Enclosing the natural occupation numbers of the pentadienyl radical

The pentadienyl radical, C₅H₇, is the planar all-trans zigzag CH₂–CH–CH–CH–CH₂, numbered 1 to 5 in that order. Its chain bonds lie in the yz plane at ±30° to +y, with the even atoms towards +z, and all its angles are 120°. Its bonds, and their symmetric copies, are C1–C2 = 1.37, C2–C3 = 1.42 and C–H = 1.09 Å. Ĥ is the Coulomb Hamiltonian of 5 π electrons (32 more are frozen) in 5 orbitals: π₁² π₂² π₃¹ of Hartree–Fock (ROHF) in cc-pVDZ, and the 2 virtual π combinations closest to the STO-3G space. Its rounded integrals define a finite-basis problem, not the continuum one. Energies are in mEh, with totals counted from E(ROHF) = −193.351 Eh. The spin-averaged Fock levels are π₁ −445 (25% each on C2 and C4), π₂ −360 (26% each on C1 and C5), π₃ −97 (57% on C3), π₄ 272 (26% each on C2 and C4) and π₅ 390 (25% each on C2 and C4). Percentages are uncertified weights of orbitals on atoms and, below, of vectors in excitations i → a of the ROHF determinant (only the largest are listed).

ψ is the lowest of 39 ²B₁ states (in C₂v), and n₁ ≥ … ≥ n₅ are the eigenvalues of its spin-summed one-electron density matrix. Given sharp floors L under its energy and β under the next level, bound them from the energies E and occupations of trial states φ: Ritz vectors in the Hartree–Fock determinant's Krylov spaces. Bounds are rounded outwards. Widths are taken from the printed bounds; other table entries, intermediate steps and diagnostics use unrounded values.

As an exception, sums of occupations come from their rounded bounds. The margin (±) from Weyl's inequality is rounded up.

The second ²B₁ level (53% π₁ → π₃), rounded down, is β = 121. A verified Cholesky factorization of Ĥ − β plus a rank-one term proves that only ψ lies below it (this step needs the whole matrix, and is not timed below). A converged Temple bound gives L ≈ −62.01844. By Eckart, the angle between φ and ψ has sin²θ ≤ (E − L)/(β − L). Half of any orbital's occupation is a probability, sin²α, and no measurement separates two states by more than their angle, so α moves by at most θ. By min–max this holds for each n_k.

Krylov 4 lies 0.90385 above L, so θ ≤ arcsin √(0.90385/183.018) ≈ 0.07034. Its n₄ = 0.0904 has α = 0.2143, so ψ's lies between 2 sin²(0.2143 − θ) and 2 sin²(0.2143 + θ), in [0.041, 0.158]. Its n₂ = 1.9107 has α = 1.3579, so ψ's lies between 2 sin²(1.3579 − θ) and 2 sin²(1.3579 + θ), in [1.843, 1.960]. Weyl's inequality with the trace distance gives only n₄ = 0.0904 ± 0.141, which does not even prove it positive. The last column divides by the uncertified true n₄ = 0.0950.
φ | dimension | ms to find φ | E − L | θ ≤ | true θ (uncertified) | n₂ of φ | of ψ | n₄ of φ | of ψ | width/n₄
ROHF | 1 | <0.1 | 62.0 | 0.622 | 0.34 | 2 | [1.322, 2] | 0 | [0, 0.678] | 7.1
Krylov 2 | 2 | 0.2 | 8.70 | 0.220 | 0.15 | 1.9372 | [1.699, 2] | 0.0641 | [0, 0.303] | 3.2
Krylov 4 | 4 | 0.2 | 0.904 | 0.0704 | 0.063 | 1.9107 | [1.843, 1.960] | 0.0904 | [0.041, 0.158] | 1.2
Krylov 6 | 6 | 0.3 | 0.0989 | 0.0233 | 0.016 | 1.9057 | [1.885, 1.925] | 0.0948 | [0.076, 0.116] | 0.42
Krylov 8 | 8 | 0.3 | 0.00169 | 0.00305 | 0.0017 | 1.9058 | [1.9031, 1.9084] | 0.0951 | [0.0925, 0.0977] | 0.055

With Krylov 8's θ ≤ 0.00305:
occupation | φ's natural orbital | in φ | α | in ψ
n₁ | 99% π₁ | 1.9413 | 1.3986 | [1.9392, 1.9434]
n₂ | 100% π₂ | 1.9058 | 1.3520 | [1.9031, 1.9084]
n₃ | 99% π₃ | 1.0020 | 0.7864 | [0.995, 1.009]
n₄ | 100% π₄ | 0.0951 | 0.2198 | [0.0925, 0.0977]
n₅ | 100% π₅ | 0.0559 | 0.1680 | [0.0539, 0.0580]

The weak occupations, from n₄ on, add up to [0.1464, 0.1557], while 5 less the others gives [0.139, 0.163]. Between 0.02 and 1.98, a common rule for choosing active orbitals, lie n₁ to n₅, and provably no others. Lowering L by 0.1 would widen n₄ to [0.076, 0.117], by 1 to [0.042, 0.168] and by 10 to [0, 0.378].

Varying C2–C3, with new orbitals, Krylov 8 gives:
C2–C3 | E − L | β − L | θ ≤ | n₂ of φ | of ψ | n₄ of φ | of ψ
1.20 Å | 0.00129 | 255 | 0.00226 | 1.8957 (π₂) | [1.8936, 1.8977] | 0.1056 (π₄) | [0.1036, 0.1077]
1.42 Å | 0.00169 | 183 | 0.00305 | 1.9058 (π₂) | [1.9031, 1.9084] | 0.0951 (π₄) | [0.0925, 0.0977]
1.60 Å | 0.00164 | 166 | 0.00315 | 1.9161 (π₂) | [1.9135, 1.9186] | 0.0844 (π₄) | [0.0819, 0.0870]
1.70 Å | 0.00107 | 169 | 0.00252 | 1.9195 (π₂) | [1.9175, 1.9215] | 0.0809 (π₄) | [0.0789, 0.0829]

So n₄ falls at each step up to 1.60 Å.